An electron in a hard sphere with a cubic field, an electric field and a magnetic field

In atomic units and without spin, H = ½(p + A)² + 20(x⁴ + y⁴ + z⁴ − 3x²y² − 3y²z² − 3z²x²) + 4z, with A = 4(−y, x, 0), in the continuum ball r < 1, with ψ = 0 at its wall. Enclose E, the lowest level with L_z ≡ 0 mod 4. Levels are counted within that sector.

Bounds are rounded outwards (lower ones and floors down, upper ones up). Gaps come from the printed numbers.

Split off U = 20(x⁴ + y⁴ + z⁴ − 3x²y² − 3y²z² − 3z²x²) + 4z + 8(x² + y²), which is at least −40/3 − 4 = −52/3 in the ball. The rest, including 4L_z, separates, and local energies bound its first levels:
level | orbital (m) | at least | with U = −52/3
1 | 1s | 4.93 | −12.41
2 | 2p (0) | 10.09 | −7.25
3 | 3d (0) | 16.60 | −0.74
4 | 5g (−4) | 17.47 | 0.13
5 | 2s | 19.73 | 2.39
6 | 4f (0) | 24.41 | 7.07
7 | 6h (−4) | 27.76 | 10.42
8 | 3p (0) | 29.83 | 12.49
9 | 5g (0) | 33.47 | 16.13

Try f = (1 − r)Y(0, 0), where Y(ℓ, m) are normalized spherical harmonics with Condon–Shortley signs.
  (x⁴ + y⁴ + z⁴ − 3x²y² − 3y²z² − 3z²x²)Y(0, 0) = r⁴[(√70/42)Y(4, 4) + (1/3)Y(4, 0) + (√70/42)Y(4, −4)], and ⟨r⁴⟩ = 5/42.
  zY(0, 0) = r[(√3/3)Y(1, 0)], and ⟨r⟩ = 1/2.
  (x² + y²)Y(0, 0) = r²[(2/3)Y(0, 0) − (2√5/15)Y(2, 0)], and ⟨r²⟩ = 2/7.
With ⟨½p²⟩ = 5, E ≤ 5 + 32/21 ≤ 6.53, and the variance is 11.69. Temple's bound E ≥ ⟨H⟩ − variance/(ρ − ⟨H⟩) needs a floor ρ under level 2 but above ⟨H⟩, and −7.25 is too low.

To raise it, replace U by sU − (52/3)(1 − s), so that every level rises with s. A floor ρ for one level then stays valid at larger s. There, each negative root of (H − ρ)v = μ(H − ρ)²v in a basis gives a floor ρ + 1/μ for one of the levels below (Lehmann). With 263 polynomials, and each s chosen beforehand from their Ritz values:
s | floor used | new floors, from level 1 | seconds, given the matrices
0.15 | 16.13 for level 9 | −9.59, −4.47, 2.29, 3.42, 5.26, 10.10, 13.38, 15.27 | 0.02
0.2 | 15.27 for level 8 | −8.66, −3.54, 3.29, 4.50, 6.22, 11.10, 14.37 | 0.02
0.35 | 14.37 for level 7 | −5.87, −0.76, 6.28, 7.72, 9.13, 14.10 | 0.03
0.55 | 14.10 for level 6 | −2.19, 2.94, 10.24, 11.85, 13.11 | 0.03
0.6 | 13.11 for level 5 | −1.27, 3.86, 11.22, 12.85 | 0.03
0.65 | 12.85 for level 4 | −0.36, 4.79, 12.20 | 0.02
1 | 12.20 for level 3 | 5.96, 11.27 | 0.02
With ρ = 11.27 as the floor for level 2, the single function f gives about 6.524 − 11.69/4.746, so E ≥ 4.0. Two orthogonal functions, each normalized, do better:
function | row of H | row of H² | coefficient
(1 − r)Y(0, 0) | 6.524, 1.234 | 54.25, 22.73 | 10
r(1 − r)Y(1, 0) | 1.234, 11.833 | 22.73, 181.98 | −1
That mixture has ⟨H⟩ ≈ 639.553/101 ≈ 6.332, ⟨H²⟩ ≈ 5152.38/101 ≈ 51.01 and variance 10.9, so 4.1 ≤ E ≤ 6.4.

Lehmann's lower bound is Temple's for the best mixture. Here it and Ritz's upper bound use polynomials in r, x, y and z that vanish at the wall, and Δ ≈ 5.31 is the distance to level 2.
degree | functions | Lehmann from 11.27 | Ritz | gap/Δ | seconds, given the matrices
1 | 1 | 4.0 | 6.6 | 0.49 | 0.003
2 | 3 | 4.3 | 6.3 | 0.38 | 0.004
3 | 6 | 5.49 | 6.06 | 0.11 | 0.004
4 | 10 | 5.66 | 6.04 | 0.072 | 0.004
5 | 17 | 5.81 | 5.99 | 0.034 | 0.004
7 | 40 | 5.9607 | 5.9671 | 0.0012 | 0.005
9 | 77 | 5.9653 | 5.9667 | 2.6e-4 | 0.007
11 | 134 | 5.966585 | 5.966620 | 6.6e-6 | 0.02
14 | 263 | 5.96661842 | 5.96661882 | 7.5e-8 | 0.04
The first floor, −7.25, is below E itself.

The best function has ⟨x⁴ + y⁴ + z⁴ − 3x²y² − 3y²z² − 3z²x²⟩ ≈ −0.00651 (f has 0), ⟨z⟩ ≈ −0.149 (f has 0) and ⟨x² + y²⟩ ≈ 0.165 (f has 0.190), and its largest weights are 0.9353 on Y(0, 0), 0.0565 on Y(1, 0), 0.0055 on Y(2, 0), 0.0012 on Y(4, −4) and 0.0012 on Y(4, 0) (uncertified).

Scaling the applied fields:
factor | steps in s | level 2's floor before | after | lower | upper
0.1 | 1 | 8.35 | 10.10 | 4.9461 | 4.9462
0.3 | 1 | 4.89 | 10.19 | 5.0360 | 5.0361
0.7 | 5 | −2.05 | 10.66 | 5.4640 | 5.4641
1 | 7 | −7.25 | 11.27 | 5.9666 | 5.9667
1.3 | 8 | −12.45 | 10.87 | 6.5886 | 6.5887